Bounds on the lowest ²A₁′ and ⁴E′ levels of CH₃⁶⁺ (centred triangle, R = 1 bohr)

Three electrons move in the continuum around fixed nuclei: H(1), H(2) and H(3) form an equilateral triangle, at a distance R from C at its centre, where R = 1. In atomic units Ĥ = h₁ + h₂ + h₃ + 1/r₁₂ + 1/r₁₃ + 1/r₂₃, with h = −∇²/2 − 6/r_C − 1/r_H(1) − 1/r_H(2) − 1/r_H(3). Energies omit the nuclear repulsion, 3·6/1 + 3·1/1.732 ≈ 19.732. The point group is D3h, with C at (0, 0, 0), H(1) at (1.00, 0, 0), H(2) at (−0.50, 0.87, 0) and H(3) at (−0.50, −0.87, 0). In each of the sectors ²A₁′ (totally symmetric) and ⁴E′ (transforming like x), the levels are E₀ ≤ E₁ ≤ …, with each multiplet counted once. Enclose E₀.

Bounds are rounded outwards (lower ones and ρ down, upper ones up). Percentage gaps come from the printed numbers.

The simplest bound unites the centres. With the hydrogen-like g_A = −∇²/2 − 9/r_A, h = (2/3)g_C + (1/9)g_H(1) + (1/9)g_H(2) + (1/9)g_H(3), so dropping the repulsion and filling each g's shells gives at least −91.125 for doublets (1s² 2s) and −60.75 for quartets (1s 2s 2p). The states of h below −2 are counted by the eigenvalues above 1 of its Birman–Schwinger kernel. Expanding that in 2024 Sturmians, with a bound on the rest, shows that eigenvalue number 31 is at most 0.921, so there are only 30: 7×a₁′ + 6×e′ + 4×a₂″ + 3×e″ + a₂′. Gaussian orbitals |i⟩ approximate those, and 2×a₂″ + 3×a₁′ + 3×e′ + e″ more allow for correlation. Bounds on their residuals prove h ≥ Σ eᵢ|i⟩⟨i| − 2(1 − P), where P projects on all 43. These are the main ones used below, with their radius about the centre of charge, their mean inverse distance from each kind of centre (which shows where they sit) and their e:

orbital | √⟨r²⟩ | ⟨1/r_C⟩ | ⟨1/r_H(1)⟩ | e
1a₁′ | 0.289 | 6.00 | 1.00 | −21.003
1e′ | 0.853 | 1.55 | 1.06 | −7.577
2a₁′ | 0.992 | 1.62 | 1.00 | −7.341
1a₂″ | 0.834 | 1.61 | 0.87 | −7.078
2e′ | 1.3 | 0.93 | 0.92 | −4.442
3a₁′ | 1.4 | 0.89 | 0.79 | −4.103
1e″ | 1.4 | 0.84 | 0.72 | −4.000
4a₁′ | 2.0 | 0.83 | 0.59 | −3.641
5a₁′ | 2.0 | 0.60 | 0.64 | −2.683
1a₂′ | 2.1 | 0.57 | 0.59 | −2.600

Without repulsion a configuration has its bare energy, the sum of its e. Bazley's projection restores part of the repulsion: by Cauchy–Schwarz, 1/r₁₂ is at least the operator that is (Q r₁₂ Q)⁻¹ on a set Q of orbital pairs and 0 elsewhere. One use of it is to split Ĥ into pairs, as half the sum of hᵢ + hⱼ + 2/rᵢⱼ. Each term is then above −26.118 (³A₁′) as a triplet and −35.621 (¹A₁′) as a singlet. That gives (3/4)(−26.118 − 35.621) ≥ −46.305 for doublets, which have on average 3/2 pairs of each kind, and (3/2)(−26.118) ≥ −39.177 for quartets, whose three pairs are all triplets. With the three projected repulsions kept together, a state with an electron outside P is only known to lie above the other two electrons' bound plus that electron's −2. That is a ceiling on the bounds, at −38.724 − 2 = −40.724 for doublets and −27.256 − 2 = −29.256 for quartets. With all pairs in Q, the sectors with the lowest bounds are:

sector | lowest configuration | bare | configurations | E₀ ≥
²A₁′ | (1a₁′)² 2a₁′ | −21.003 − 21.003 − 7.341 = −49.347 | 2583 | −43.761
²E′ | (1a₁′)² 1e′ | −21.003 − 21.003 − 7.577 = −49.583 | 4601 | −43.714
²A₂″ | (1a₁′)² 1a₂″ | −21.003 − 21.003 − 7.078 = −49.084 | 2394 | −43.153
²E″ | (1a₁′)² 1e″ | −21.003 − 21.003 − 4.000 = −46.006 | 4226 | −41.224
²A₂′ | (1a₁′)² 1a₂′ | −21.003 − 21.003 − 2.600 = −44.606 | 2019 | ceiling
⁴E′ | 1a₁′ 1e′ 2a₁′ | −21.003 − 7.577 − 7.341 = −35.921 | 2094 | −32.707
⁴A₂′ | 1a₁′ (1e′)² | −21.003 − 7.577 − 7.577 = −36.157 | 1006 | −32.615
⁴A₂″ | 1a₁′ 2a₁′ 1a₂″ | −21.003 − 7.341 − 7.078 = −35.422 | 1086 | −32.134
⁴E″ | 1a₁′ 1e′ 1a₂″ | −21.003 − 7.577 − 7.078 = −35.658 | 2014 | −32.063
⁴A₁′ | 1a₁′ 1e′ 2e′ | −21.003 − 7.577 − 4.442 = −33.022 | 1099 | −30.229

The next bare energies in ²A₁′ are (1a₁′)² 3a₁′ at −46.109, (1a₁′)² 4a₁′ at −45.647 and (1a₁′)² 5a₁′ at −44.689. The next bare energies in ⁴E′ are 1a₁′ 1e′ 2e′ at −33.022, 1a₁′ 2a₁′ 2e′ at −32.786 and 1a₁′ 1e′ 3a₁′ at −32.683. With Q limited to pairs of the lowest orbitals (44 s in all), the ceiling and the first two levels' bounds are:

orbitals | ²A₁′ ceiling | E₀ ≥ | E₁ ≥ | ⁴E′ ceiling | E₀ ≥ | E₁ ≥
3 | −41.256 | −46.598 | −43.360 | −30.345 | −34.753 | −32.788
4 | −41.165 | −44.408 | −43.269 | −30.082 | −32.991 | −32.083
5 | −41.162 | −44.403 | −43.266 | −29.401 | −32.991 | −31.844
8 | −41.157 | −44.395 | −42.799 | −29.393 | −32.974 | −31.218
13 | −41.127 | −44.308 | −41.811 | −29.346 | −32.885 | −30.315
18 | −41.124 | −44.303 | −41.728 | −29.344 | −32.882 | −30.294
30 | −41.109 | −44.271 | −41.693 | −29.331 | −32.855 | −30.264
36 | −41.065 | −44.196 | −41.642 | −29.296 | −32.797 | −30.195
43 | −40.724 | −43.761 | −41.272 | −29.256 | −32.707 | −30.148

For a normalized ψ of K symmetrized correlated Gaussians, λ = ⟨Ĥ⟩ is an upper bound and r = (Ĥ − λ)ψ is the residual. If λ < ρ ≤ E₁, then (Ĥ − E₀)(Ĥ − ρ) ≥ 0, which gives Temple's E₀ ≥ λ − ‖r‖²/(ρ − λ). Even with half its kinetic energy, h is certified to stay above −42. So with T the electrons' kinetic energy and any s > 0, Ĥ + c ≥ (T + s)/2 for c = 126 + s/2. Dividing the product by Ĥ + c discounts the residual's short wavelengths, and gives the weighted bound E₀ ≥ λ − μ(ρ + c)/(ρ − λ) for a certified μ ≥ 2⟨r|(T + s)⁻¹|r⟩. Both norms are rounded up far enough to cover the rounding of λ.

²A₁′ has ρ = −41.28, s = 50 and c = 151:

K | λ | ‖r‖² | μ | Temple's bound | weighted bound | seconds
1 | −40.082 | 759 | 4.89 | no bound | no bound | 0.1
2 | −42.554 | 658 | 1.47 | −559.1 | −169.154 | 0.3
4 | −43.110 | 448 | 0.435 | −288.0 | −69.191 | 0.6
8 | −43.323 | 224 | 0.128 | −153.0 | −50.198 | 1.9
16 | −43.380 | 142 | 0.0373 | −111.0 | −45.329 | 6.4
32 | −43.396 | 83.1 | 0.00865 | −82.7 | −43.845 | 20
64 | −43.4005 | 37.7 | 0.00150 | −61.2 | −43.4782 | 74

In the last row ρ − λ = 2.1205, so the weighted bound subtracts 0.00150·109.72/2.1205 ≤ 0.0777.

⁴E′ has ρ = −30.15, s = 50 and c = 151:

K | λ | ‖r‖² | μ | Temple's bound | weighted bound | seconds
1 | −29.755 | 426 | 3.72 | no bound | no bound | 0.2
2 | −31.913 | 403 | 1.06 | −260.6 | −104.574 | 0.3
4 | −32.411 | 288 | 0.331 | −159.8 | −50.103 | 0.7
8 | −32.583 | 138 | 0.0918 | −89.4 | −37.143 | 1.8
16 | −32.643 | 107 | 0.0376 | −75.6 | −34.466 | 6.0
32 | −32.664 | 61.4 | 0.0112 | −57.1 | −33.203 | 21
64 | −32.669 | 28.6 | 0.00279 | −44.1 | −32.803 | 75

In the last row ρ − λ = 2.519, so the weighted bound subtracts 0.00279·120.85/2.519 ≤ 0.134.

Here are the lower bounds together. In brackets is each one's gap to the best upper bound, relative to the ionization energy (the ion's ground energy, from a separate trial function, less this level's upper bound: −38.408 + 43.400 = 4.992 for ²A₁′) and the mean electron repulsion (3.065 for ⁴E′).

method | ²A₁′ | ⁴E′
united centres | −91.125 (956%) | −60.75 (916%)
bare | −49.347 (119%) | −35.921 (106%)
pairs | −46.305 (58%) | −39.177 (212%)
Bazley, 43 orbitals | −43.761 (7.2%) | −32.707 (1.2%)
Temple | −61.2 (357%) | −44.1 (373%)
weighted | −43.4782 (1.6%) | −32.803 (4.4%)
E₀ ∈ | [−43.4782, −43.4005] | [−32.707, −32.669]

⁴E′ − ²A₁′ is in [10.6935, 10.8092], and the first row whose bound on ⁴E′ proves that order is "bare". Adding at least 19.732 for the centres puts ²A₁′ above −23.747, at least 9.100 above separated ground-state C⁴⁺ + H + H⁺ + H⁺ (at most −(6 − 5/16)² − 1/2 ≤ −32.847, by a screened 1s² trial function). Adding at least 19.732 for the centres puts ⁴E′ above −12.975, at least 6.025 above separated ground-state C⁵⁺ + H + H + H⁺ (−18 − 1/2 − 1/2 = −19). With only ²E′ ≥ −43.714 from Bazley's projection, this does not prove ²A₁′ to be the lowest doublet. The lowest quartet is ⁴E′, as the same methods give ⁴A₂′ ≥ −32.615, ⁴A₂″ ≥ −32.134, ⁴E″ ≥ −32.063 and at least −30.229 in every other sector. The last trial functions have these means, which are not bounds (Σ runs over the electrons or their pairs, and equivalent centres are averaged):

state | kinetic energy | r₁₂ | Σ1/rᵢⱼ | Σ1/r_C | Σ1/r_H(1)
²A₁′ | 36.049 | 0.878 | 5.598 | 12.697 | 2.955
⁴E′ | 25.855 | 1.20 | 3.065 | 8.752 | 3.026